Classical Heisenberg spins on the fluorite lattice, with J₁, J₂, J₃, J₃′ and J₄

The infinite fluorite lattice has sites (0,0,0) of type A and (1,1,−1), (1,1,1) of type B, repeated with periods (2,2,0), (2,0,2) and (0,2,2), with metric R² = x² + y² + z². Each site has a classical unit vector S in three dimensions, and H = Σ J Sᵢ·Sⱼ, counting each pair once, with couplings labelled by symmetry class.

class | R² | example | pairs per site
1 | 3 | (0,0,0) to (1,1,1), A–B | 8/3
2 | 4 | (−1,1,1) to (1,1,1), B–B | 2
3 | 8 | (−1,−1,1) to (1,1,1), B–B | 4
3′ | 8 | (0,0,0) to (2,2,0), A–A | 2
4 | 11 | (0,0,0) to (3,1,1), A–B | 8

Bound the ground-state energy per site, E₀, for (J₁, J₂, J₃, J₃′, J₄) = (−8, −4, 3, −1, 3), (5, 3, −2, 3, −1), (4, 2, 2, −1, −1) and (−5, 2, −1, 1, −1).

Decimal bounds are rounded outwards (lower ones down, upper ones up). Gaps come from the printed bounds.

The Luttinger–Tisza method relaxes |S| = 1 on every site to ⟨|S|²⟩ = 1 on average. The energy is then a quadratic form in Fourier modes, so E₀ ≥ min λ(k), where λ is the lowest eigenvalue of Λ = ½ Σ J e^(ik·r), summed over the separations r from one sublattice to another. Here k·r = ux + vy + wz, and the sublattices are those of (0,0,0), (1,1,1) and (1,1,−1). The nonzero upper entries are
Λ₁₁ = 2J₃′(cos 2u cos 2v + cos 2u cos 2w + cos 2v cos 2w)
Λ₁₂ = 2J₁(cos u cos v cos w − i sin u sin v sin w) + 2J₄(cos 3u cos v cos w + i sin 3u sin v sin w + cos u cos 3v cos w + i sin u sin 3v sin w + cos u cos v cos 3w + i sin u sin v sin 3w)
Λ₁₃ = 2J₁(cos u cos v cos w + i sin u sin v sin w) + 2J₄(cos 3u cos v cos w − i sin 3u sin v sin w + cos u cos 3v cos w − i sin u sin 3v sin w + cos u cos v cos 3w − i sin u sin v sin 3w)
Λ₂₂ = Λ₃₃ = 2J₃(cos 2u cos 2v + cos 2u cos 2w + cos 2v cos 2w)
Λ₂₃ = J₂(cos 2u + cos 2v + cos 2w)

Symmetric points of the zone, with some exact eigenvalues, are:
k₁ = (0°, 0°, 0°): 6J₃ − 3J₂, and two more
k₂ = (90°, 0°, 0°): −J₂ − 2J₃, −2J₃′, J₂ − 2J₃
k₃ = (90°, 45°, 0°): −2J₃′, −2J₃ (×2)
k₄ = (45°, 45°, 45°): 0, and two more

For (−8, −4, 3, −1, 3), in terms of each class's mean C = ⟨Sᵢ·Sⱼ⟩, the energy per site is E = −(64/3)C₁ − 8C₂ + 12C₃ − 2C₃′ + 24C₄ ≥ −202/3. A squared sum of the spins a, b, c, … of a cluster is never negative, and averaging it over the cluster's symmetry images constrains these means. Brackets give the classes of its pairs. Elaborate squares can do better than simple ones, but are listed only where they match the best bound from λ.
On the tetrahedron a (0,0,0), b (2,2,0), c (1,−1,1), d (−1,1,1) [ac, ad in class 1; cd in 3; ab in 3′; bc, bd in 4], ⟨|b + c + d − a|²⟩ = 4 − 4C₁ + 2C₃ − 2C₃′ + 4C₄, so L₁ = 2 − 2C₁ + C₃ − C₃′ + 2C₄ ≥ 0.
On the rectangle a (0,0,0), b (2,2,0), c (1,−1,1), d (3,1,1) [ac, bd in 1; cd in 3; ab in 3′; ad, bc in 4], ⟨|b + c − a − d|²⟩ = 4 − 4C₁ − 2C₃ − 2C₃′ + 4C₄, so L₂ = 2 − 2C₁ − C₃ − C₃′ + 2C₄ ≥ 0.
On the tetrahedron a (0,0,0), b (2,2,0), c (3,−1,1), d (1,1,1) [ad, bd in 1; cd in 3; ab in 3′; ac, bc in 4], ⟨|a + b + c − d|²⟩ = 4 − 4C₁ − 2C₃ + 2C₃′ + 4C₄, so L₃ = 2 − 2C₁ − C₃ + C₃′ + 2C₄ ≥ 0.
On the centred tetrahedron a (−1,−1,−1), b (1,1,−1), c (0,0,0), d (1,−1,1), e (−1,1,1) [ac, bc, cd, ce in 1; ab, ad, ae, bd, be, de in 3], ⟨|a + b − 2c + d + e|²⟩ = 8 − 16C₁ + 12C₃, so L₄ = 2 − 4C₁ + 3C₃ ≥ 0.
On a (0,0,0), b (1,1,1), c (3,1,1), d (1,3,1), e (1,1,3) [ab in 1; bc, bd, be in 2; cd, ce, de in 3; ac, ad, ae in 4], ⟨|2a − b + c + d + e|²⟩ = 8 − 4C₁ − 6C₂ + 6C₃ + 12C₄, so L₅ = 4 − 2C₁ − 3C₂ + 3C₃ + 6C₄ ≥ 0. So E + 68/3 = L₁ + 2L₂ + L₃ + 2L₄ + (8/3)L₅ ≥ 0.
In floating point, λ = −6.6332, −10, −6, −24.0416 at the symmetric points. The least found is −24.0416, at k₄. That is weaker than the bound so far. The eigenvector at (45°, 45°, 45°) would need |S|² = (3/2, 3/4, 3/4) on the sublattices.
Lyons and Kaplan fix ⟨|S|²⟩ on each type of site, so a shift of Λ’s diagonal that sums to zero costs unit spins nothing. Adding 34/3 on A and −17/3 on B lifts the least λ to −68/3, at k₄.
Collinear spins at azimuth k·r + φ on the site at r (one φ for each sublattice), with k = (45°, 45°, 45°), φ = (0°, 45°, −45°), all at polar angle 90° (as whenever none is given), have C = (1/2, 0, 0, 0, −1/2) and E = −68/3. So E₀ = −68/3. Relative to the size of the upper bound, the gaps were 197% (bonds) and 0 (squares).

For (5, 3, −2, 3, −1), E = (40/3)C₁ + 6C₂ − 8C₃ + 6C₃′ − 8C₄ ≥ −124/3.
On the tetrahedron a (0,0,0), b (1,−1,1), c (1,1,1), d (3,1,1) [ab, ac in 1; bc, cd in 2; bd in 3; ad in 4], L₆ = ⟨|a + 2b + c − d|²⟩ = 7 + 6C₁ + 2C₂ − 4C₃ − 2C₄ ≥ 0.
On the tetrahedron a (1,1,−1), b (4,0,0), c (1,−1,1), d (1,1,1) [ad, cd in 2; ac in 3; ab, bc, bd in 4], L₇ = ⟨|a − b + c + 2d|²⟩ = 7 + 8C₂ + 2C₃ − 8C₄ ≥ 0.
On the tetrahedron a (1,1,−1), b (0,0,0), c (1,−1,1), d (3,1,1) [ab, bc in 1; ac, ad, cd in 3; bd in 4], L₈ = ⟨|a + b + c − 2d|²⟩ = 7 + 4C₁ − 6C₃ − 4C₄ ≥ 0.
On a (0,0,0), b (2,2,0), c (−1,1,1), d (1,1,1), e (2,0,2), f (0,2,2) [ac, ad, bd, cf, de, df in 1; cd in 2; ab, ae, af, be, bf, ef in 3′; bc, ce in 4], ⟨|a + b + c + d + e + f|²⟩ = 6 + 12C₁ + 2C₂ + 12C₃′ + 4C₄, so L₉ = 3 + 6C₁ + C₂ + 6C₃′ + 2C₄ ≥ 0. So E + 109/6 = (7/18)L₆ + (19/36)L₇ + (5/4)L₈ + L₉ ≥ 0.
Here λ = −21, −6, −6, −11.3137 at the symmetric points. The least found is −21, at k₁. That is weaker than the bound so far. The eigenvector at (0°, 0°, 0°) would need |S|² = (0, 3/2, 3/2) on the sublattices.
Adding −497/50 on A and 497/100 on B lifts the least λ to −16.0341, at k₄. A grid of N steps along each reciprocal period misses at most B(2π/N)²/8, where B sums bounds on Λ's second derivatives in those phases. With B = 63, the grid N = 8192 (refined only where needed, in interval arithmetic) has the least λ = −16.03406, and so proves E₀ ≥ −16.0341, in 5 s.
Collinear spins with k = (45°, 45°, 45°), φ = (0°, −135°, 135°) have C = (−1/2, 0, 0, 0, 1/2) and E = −32/3. Coplanar spins with k = (45°, 45°, 45°), φ = (0°, −135°, 135°) and polar angles (90°, 157.6°, 22.4°) have C = (−0.190535, −0.854785, 0.854785, 0, 0.190535) and E ≤ −16.0317. So −16.0341 ≤ E₀ ≤ −16.0317. The gaps were 158% (bonds), 13% (squares) and 0.015% (Lyons–Kaplan).

For (4, 2, 2, −1, −1), E = (32/3)C₁ + 4C₂ + 8C₃ − 2C₃′ − 8C₄ ≥ −98/3.
On a (1,−1,−1), b (1,1,−1), c (4,0,0), d (1,−1,1), e (1,1,1) [ab, ad, be, de in 2; ae, bd in 3; ac, bc, cd, ce in 4], ⟨|a + b − 2c + d + e|²⟩ = 8 + 8C₂ + 4C₃ − 16C₄, so L₁₀ = 2 + 2C₂ + C₃ − 4C₄ ≥ 0.
On a (0,0,0), b (−1,−1,1), c (1,−1,1), d (−1,1,1), e (1,1,1) [ab, ac, ad, ae in 1; bc, bd, ce, de in 2; be, cd in 3], ⟨|2a + b + c + d + e|²⟩ = 8 + 16C₁ + 8C₂ + 4C₃, so L₁₁ = 2 + 4C₁ + 2C₂ + C₃ ≥ 0.
On the sites of L₄, ⟨|a + b + 2c + d + e|²⟩ = 8 + 16C₁ + 12C₃, so L₁₂ = 2 + 4C₁ + 3C₃ ≥ 0.
On a (1,1,−1), b (0,0,0), c (2,2,0), d (1,−1,1), e (−1,1,1), f (2,0,2), g (0,2,2) [ab, ac, bd, be, df, eg in 1; ad, ae, de in 3; bc, bf, bg, cf, cg, fg in 3′; af, ag, cd, ce, dg, ef in 4], ⟨|2a + 3b − c + 2d + 2e − f − g|²⟩ = 24 + 24C₁ + 24C₃ − 12C₃′ − 24C₄, so L₁₃ = 2 + 2C₁ + 2C₃ − C₃′ − 2C₄ ≥ 0. So E + 28/3 = L₁₀ + L₁₁ + (2/3)L₁₂ + 2L₁₃ ≥ 0.
Here λ = −6.3288, −6, −4, −9.8995 at the symmetric points. The least found is −9.8995, at k₄. That is weaker than the bound so far. The eigenvector at (45°, 45°, 45°) would need |S|² = (3/2, 3/4, 3/4) on the sublattices.
Adding 14/3 on A and −7/3 on B lifts the least λ to −28/3, at k₄.
Collinear spins with k = (45°, 45°, 45°), φ = (0°, −135°, 135°) have C = (−1/2, 0, 0, 0, 1/2) and E = −28/3. So E₀ = −28/3. The gaps were 250% (bonds) and 0 (squares).

For (−5, 2, −1, 1, −1), E = −(40/3)C₁ + 4C₂ − 4C₃ + 2C₃′ − 8C₄ ≥ −94/3.
On the tetrahedron a (2,−2,0), b (0,0,0), c (1,1,1), d (3,1,1) [bc in 1; cd in 2; ab in 3′; ac, ad, bd in 4], ⟨|a + b − c − d|²⟩ = 4 − 2C₁ + 2C₂ + 2C₃′ − 6C₄, so L₁₄ = 2 − C₁ + C₂ + C₃′ − 3C₄ ≥ 0. So E + 58/3 = 2L₂ + 4L₁₄ + (16/3)(1 − C₁) + 2(1 − C₃) ≥ 0.
Here λ = −19.8254, −2, −2, −2.8284 at the symmetric points. The least found is −19.8254, at k₁. That is weaker than the bound so far. The eigenvector at (0°, 0°, 0°) would need |S|² = (1.30, 0.85, 0.85) on the sublattices.
Adding 20/3 on A and −10/3 on B lifts the least λ to −58/3, at k₁.
Collinear spins with k = (0°, 0°, 0°), φ = (0°, 0°, 0°) have C = (1, 1, 1, 1, 1) and E = −58/3. So E₀ = −58/3. The gaps were 62% (bonds) and 0 (squares).